Two-electron density-matrix bounds for PdCl₄²⁻, (10e, 7o)

The model geometry is planar D4h, with these bond lengths in Å: each Pd–Cl 2.31. H is the Coulomb Hamiltonian of 10 electrons in the 7 natural orbitals of a ¹Ag CASSCF/def2-SVP (core potential on Pd) solution, with 39 inner orbitals (10 ag, 2 b₁g, 2 b₂g, 4 b₃g, 8 b₁u, 8 b₂u, 5 b₃u) kept full. This finite model is defined by its integrals in double precision, and its lower bounds say nothing about the continuum.

Orbitals (D2h labels; main atomic weights; outer means beyond the valence shells):
1 (b₃g), 2 (b₁g), 3 (b₂g), 4 (ag): Pd 4d
5 (ag): σ(Pd–Cl); Cl 3p 63%, Pd 4d 37%
6 (ag): σ*(Pd–Cl); Pd 4d 59%, Cl 3p 34%
7 (ag): partly outer Pd d

The determinant Φ with occupations |2222200⟩ lies at −1964.5488 hartree. E is H's lowest singlet eigenvalue, in millihartree (mEh) from there, and −E will be called the correlation energy. How closely does each positivity condition bound E, and what does it forbid?

Energy bounds are rounded outwards (lower ones down, upper ones up). The gaps and percentages that follow come from the printed numbers, and are rounded down where marked ≥.

⟨H⟩ is linear in the one- and two-electron density matrices (the moments), so its minimum under conditions that every state obeys is a lower bound, here certified in interval arithmetic. The minimizing moments are called the optimum. With annihilators a, occupations n = a†a and their total N, ⟨B†B⟩ ≥ 0 for any linear combination B of monomials aa (D), a†a† (Q) or a†a (G). For aaa (T1) or a†aa (T2), the three-electron terms cancel in ⟨B†B + BB†⟩ ≥ 0. The moments are spin-invariant, and obey the sum rules ⟨X(N − 10)⟩ = ⟨XS_z⟩ = 0 for X = 1 or a†a. So the 10 electrons form 15 singlet and 30 triplet pairs, and the 4 holes 3 and 3. The 215 distinct moments fill blocks of these sizes.
operators | Ag | B₁g | B₂g | B₃g
D, Q, spin 0 | 13 | 5 | 5 | 5
D, Q, spin 1 | 6 | 5 | 5 | 5
G, spin 0 | 19 | 10 | 10 | 10
G, spin 1 | 19 | 10 | 10 | 10
T1, spin 1/2 | 34 | 26 | 26 | 26
T1, spin 3/2 | 5 | 10 | 10 | 10
T2, spin 1/2 | 106 | 79 | 79 | 79
T2, spin 3/2 | 39 | 36 | 36 | 36

H couples Φ by V = 97 mEh to a function with occupations |2222020⟩ that lies Δ = 804 above it, so those two alone reach about Δ/2 − √(V² + Δ²/4) = −12. Full CI (61 ¹Ag functions) gives a state Ψ with the leading weights |2222200⟩ 0.965, |2222020⟩ 0.011, |2221111⟩ 0.0090, |2220220⟩ 0.0042, |2202220⟩ 0.0036, |2022220⟩ 0.0036 and occupations 1.999, 1.993, 1.993, 1.978, 1.968, 0.056, 0.014. Ψ proves E ≤ −27.9612 and is numerically exact, so a lower bound's gap to that is its own slack. Among cheaper upper bounds, CISD (24 functions) gives −27.17 and CISDT (44 functions) gives −27.71.

In the ladder, Pauli caps each spin orbital at one electron. An eigenvalue is the least value of a condition's mean square over B with coefficients of norm 1, and the last column has those below −10⁻⁵ of the next two conditions, at each optimum.
conditions | E ≥ | gap | gap over −E | seconds | eigenvalues
D | −3225 | 3197.0388 | 11434% | 0.05 | Q −4.0, G −20
D+Pauli | −1447 | 1419.0388 | 5075% | 0.04 | Q −1.0, G −7.1
DQ | −94.2 | 66.2388 | 237% | 0.07 | G −0.33, T1 −0.15
DG | −44.88 | 16.9188 | 61% | 0.1 | Q −0.18, T1 −0.17
DQG | −28.691 | 0.7298 | 2.6% | 0.2 | T1 −0.0019, T2 −0.0022
DQG+T1 | −28.305 | 0.3438 | 1.2% | 0.4 | T2 −0.00057
DQG+T2 | −27.9865 | 0.0253 | 0.090% | 1.1 | –
DQG+T1+T2 | −27.9865 | 0.0253 | 0.090% | 1.2 | –

D alone lets orbital 4 [Pd 4d] hold 4.47 electrons, and Pauli closes 56% of the D gap.

The D+Pauli optimum violates Q, for example on orbital 4 [Pd 4d]. For B = a†₄↑a†₄↓, B†B = (1−n₄↑)(1−n₄↓) = 1 − n₄↑ − n₄↓ + n₄↑n₄↓ has the mean 0.006 in Ψ, but −0.982 in that optimum. In all, Q closes 95% of the D+Pauli gap. Imposing this inequality alone gives E ≥ −1415, or 2.4% of the gain from Q.

The DQ optimum violates G, for example on orbitals 4 [Pd 4d], 5 [σ(Pd–Cl)], 6 [σ*(Pd–Cl)] and 7 [partly outer Pd d]. Take B₁ = a†₇↑a₄↑, B₂ = a†₇↓a₄↓ and B₃ = a†₅↑a₆↑.
rounded mean of | Ψ | DQ
B₁†B₁ = n₄↑(1−n₇↑) = n₄↑ − n₄↑n₇↑ | 0.989 | 0.930
B₂†B₂ = n₄↓(1−n₇↓) = n₄↓ − n₄↓n₇↓ | 0.989 | 0.930
B₃†B₃ = (1−n₅↑)n₆↑ = n₆↑ − n₅↑n₆↑ | 0.016 | 0.064
B₁†B₂ = a†₄↑a₇↑a†₇↓a₄↓ = −a†₄↑a†₇↓a₇↑a₄↓ | 0.004 | 0.014
B₁†B₃ = a†₄↑a₇↑a†₅↑a₆↑ = −a†₄↑a†₅↑a₇↑a₆↑ | 0.040 | 0.239
B₂†B₃ = a†₄↓a₇↓a†₅↑a₆↑ = −a†₄↓a†₅↑a₇↓a₆↑ | 0.052 | 0.256
For B = B₁ + B₂ − 3B₃, the last column gives ⟨B†B⟩ = 0.930 + 0.930 + 9×0.064 + 2×0.014 − 6×0.239 − 6×0.256 = −0.506, against 1.578 in Ψ. In all, G closes 99% of the DQ gap. Imposing this 3×3 block alone gives E ≥ −83.0, or 17% of the gain from G. All of G on these 4 orbitals gives E ≥ −29.072, or 99.4% of that gain.

The DG optimum violates Q, for example on orbitals 5 [σ(Pd–Cl)] and 6 [σ*(Pd–Cl)]. For B = a†₅↑a†₆↑, B†B = (1−n₅↑)(1−n₆↑) = 1 − n₅↑ − n₆↑ + n₅↑n₆↑ has the rounded mean 0.000 in Ψ, but −0.028 in that optimum. In all, Q closes 96% of the DG gap. Imposing this inequality alone gives E ≥ −39.41, or 34% of the gain from Q. All of Q on these 2 orbitals gives E ≥ −35.77, or 56% of that gain.

The DQG optimum violates T1, for example on orbitals 4 [Pd 4d], 5 [σ(Pd–Cl)], 6 [σ*(Pd–Cl)] and 7 [partly outer Pd d]. Take B₁ = a₅↓a₅↑a₄↑, B₂ = a₇↓a₇↑a₄↑ and B₃ = a₇↑a₆↑a₅↓ (braces are anticommutators).
rounded mean of | Ψ | DQG
{B₁†, B₁} = n₄↑n₅↑n₅↓ + (1−n₄↑)(1−n₅↑)(1−n₅↓) = 1 − n₄↑ − n₅↑ − n₅↓ + n₄↑n₅↑ + n₄↑n₅↓ + n₅↑n₅↓ | 0.97366 | 0.97326
{B₂†, B₂} = n₄↑n₇↑n₇↓ + (1−n₄↑)(1−n₇↑)(1−n₇↓) | 0.00428 | 0.00391
{B₃†, B₃} = n₅↓n₆↑n₇↑ + (1−n₅↓)(1−n₆↑)(1−n₇↑) | 0.00339 | 0.00286
{B₁†, B₂} = [n₄↑ + (1−n₄↑)]a†₅↑a†₅↓a₇↓a₇↑ = a†₅↑a†₅↓a₇↓a₇↑ | −0.00421 | −0.00408
{B₁†, B₃} = [n₅↓ + (1−n₅↓)]a†₄↑a†₅↑a₇↑a₆↑ = a†₄↑a†₅↑a₇↑a₆↑ | −0.04016 | −0.04112
{B₂†, B₃} = −[n₇↑ + (1−n₇↑)]a†₄↑a†₇↓a₆↑a₅↓ = −a†₄↑a†₇↓a₆↑a₅↓ | 0.00276 | 0.00284
For B = B₁ − 11B₂ + 18B₃, the last column gives ⟨B†B + BB†⟩ = 0.97326 + 121×0.00391 + 324×0.00286 + 22×0.00408 − 36×0.04112 − 396×0.00284 = −0.14219, against 0.14380 in Ψ. In all, T1 closes 53% of the DQG gap. Imposing this 3×3 block alone gives E ≥ −28.592, or 26% of the gain from T1. All of T1 on these 4 orbitals gives E ≥ −28.401, or 75% of that gain.

The DQG optimum violates T2, for example on orbitals 4 [Pd 4d], 5 [σ(Pd–Cl)] and 7 [partly outer Pd d]. Take B₁ = a†₅↓a₅↑a₄↑ and B₂ = a†₇↓a₇↑a₄↑.
rounded mean of | Ψ | DQG
{B₁†, B₁} = n₄↑n₅↑(1−n₅↓) + (1−n₄↑)(1−n₅↑)n₅↓ = n₅↓ + n₄↑n₅↑ − n₄↑n₅↓ − n₅↑n₅↓ | 0.00334 | 0.00280
{B₂†, B₂} = n₄↑n₇↑(1−n₇↓) + (1−n₄↑)(1−n₇↑)n₇↓ | 0.00028 | 0.00017
{B₁†, B₂} = [n₄↑ + (1−n₄↑)]a†₅↑a†₇↓a₇↑a₅↓ = a†₅↑a†₇↓a₇↑a₅↓ | 0.00096 | 0.00122
In the last column the cross term's size exceeds the Cauchy–Schwarz limit √(0.00280×0.00017) = 0.00069. For B = B₁ − 2B₂, ⟨B†B + BB†⟩ = 0.00280 + 4×0.00017 − 4×0.00122 = −0.00140, against 0.00062 in Ψ. In all, T2 closes 97% of the DQG gap. Imposing this 2×2 block alone gives E ≥ −28.677, or 2.0% of the gain from T2. All of T2 on these 3 orbitals gives E ≥ −28.640, or 7.2% of that gain.

The DQG+T1 optimum violates T2, for example on orbitals 4 [Pd 4d], 6 [σ*(Pd–Cl)] and 7 [partly outer Pd d]. Take B₁ = a†₆↓a₇↑a₆↑ and B₂ = a†₄↓a₇↑a₄↑.
rounded mean of | Ψ | DQG+T1
{B₁†, B₁} = n₆↑(1−n₆↓)n₇↑ + (1−n₆↑)n₆↓(1−n₇↑) = n₆↓ − n₆↑n₆↓ + n₆↑n₇↑ − n₆↓n₇↑ | 0.00334 | 0.00336
{B₂†, B₂} = n₄↑(1−n₄↓)n₇↑ + (1−n₄↑)n₄↓(1−n₇↑) | 0.00028 | 0.00024
{B₁†, B₂} = [n₇↑ + (1−n₇↑)]a†₄↓a†₆↑a₆↓a₄↑ = a†₄↓a†₆↑a₆↓a₄↑ | 0.00096 | 0.00106
In the last column the cross term's size exceeds the Cauchy–Schwarz limit √(0.00336×0.00024) = 0.00090. For B = B₁ − 3B₂, ⟨B†B + BB†⟩ = 0.00336 + 9×0.00024 − 6×0.00106 = −0.00084, against 0.00010 in Ψ. In all, T2 closes 93% of the DQG+T1 gap. Imposing this 2×2 block alone gives E ≥ −28.299, or 1.9% of the gain from T2. All of T2 on these 3 orbitals gives E ≥ −28.286, or 6.0% of that gain.

The optima's moments, here and above, are uncertified. In this selection, n with no arrow counts both spins, and S is an orbital's spin.
rounded mean of | Ψ | DQG+T1+T2 | DQG+T1 | DQG | DQ
n₁ | 1.999 | 1.999 | 1.999 | 1.999 | 1.999
n₂, n₃ | 1.993 | 1.993 | 1.992 | 1.992 | 1.996
n₄ | 1.978 | 1.978 | 1.977 | 1.977 | 1.859
n₅ | 1.968 | 1.968 | 1.968 | 1.966 | 1.871
n₆ | 0.056 | 0.056 | 0.057 | 0.058 | 0.141
n₇ | 0.014 | 0.014 | 0.015 | 0.016 | 0.136
a†₆↑a†₆↓a₅↓a₅↑ | −0.103 | −0.103 | −0.105 | −0.107 | −0.209
a†₆↑a†₆↓a₄↓a₄↑ | −0.064 | −0.063 | −0.063 | −0.062 | −0.037
a†₆↑a†₆↓a₂↓a₂↑ | −0.059 | −0.059 | −0.060 | −0.060 | −0.050
S₄·S₇ | −0.007 | −0.007 | −0.007 | −0.007 | −0.021
S₅·S₆ | −0.006 | −0.006 | −0.007 | −0.006 | −0.012

So −27.9865 ≤ E ≤ −27.9612. CISD provably holds at least 27.17/28.691 ≥ 94.6% of the correlation energy by DQG, and 27.17/27.9865 ≥ 97.0% by DQG+T1+T2.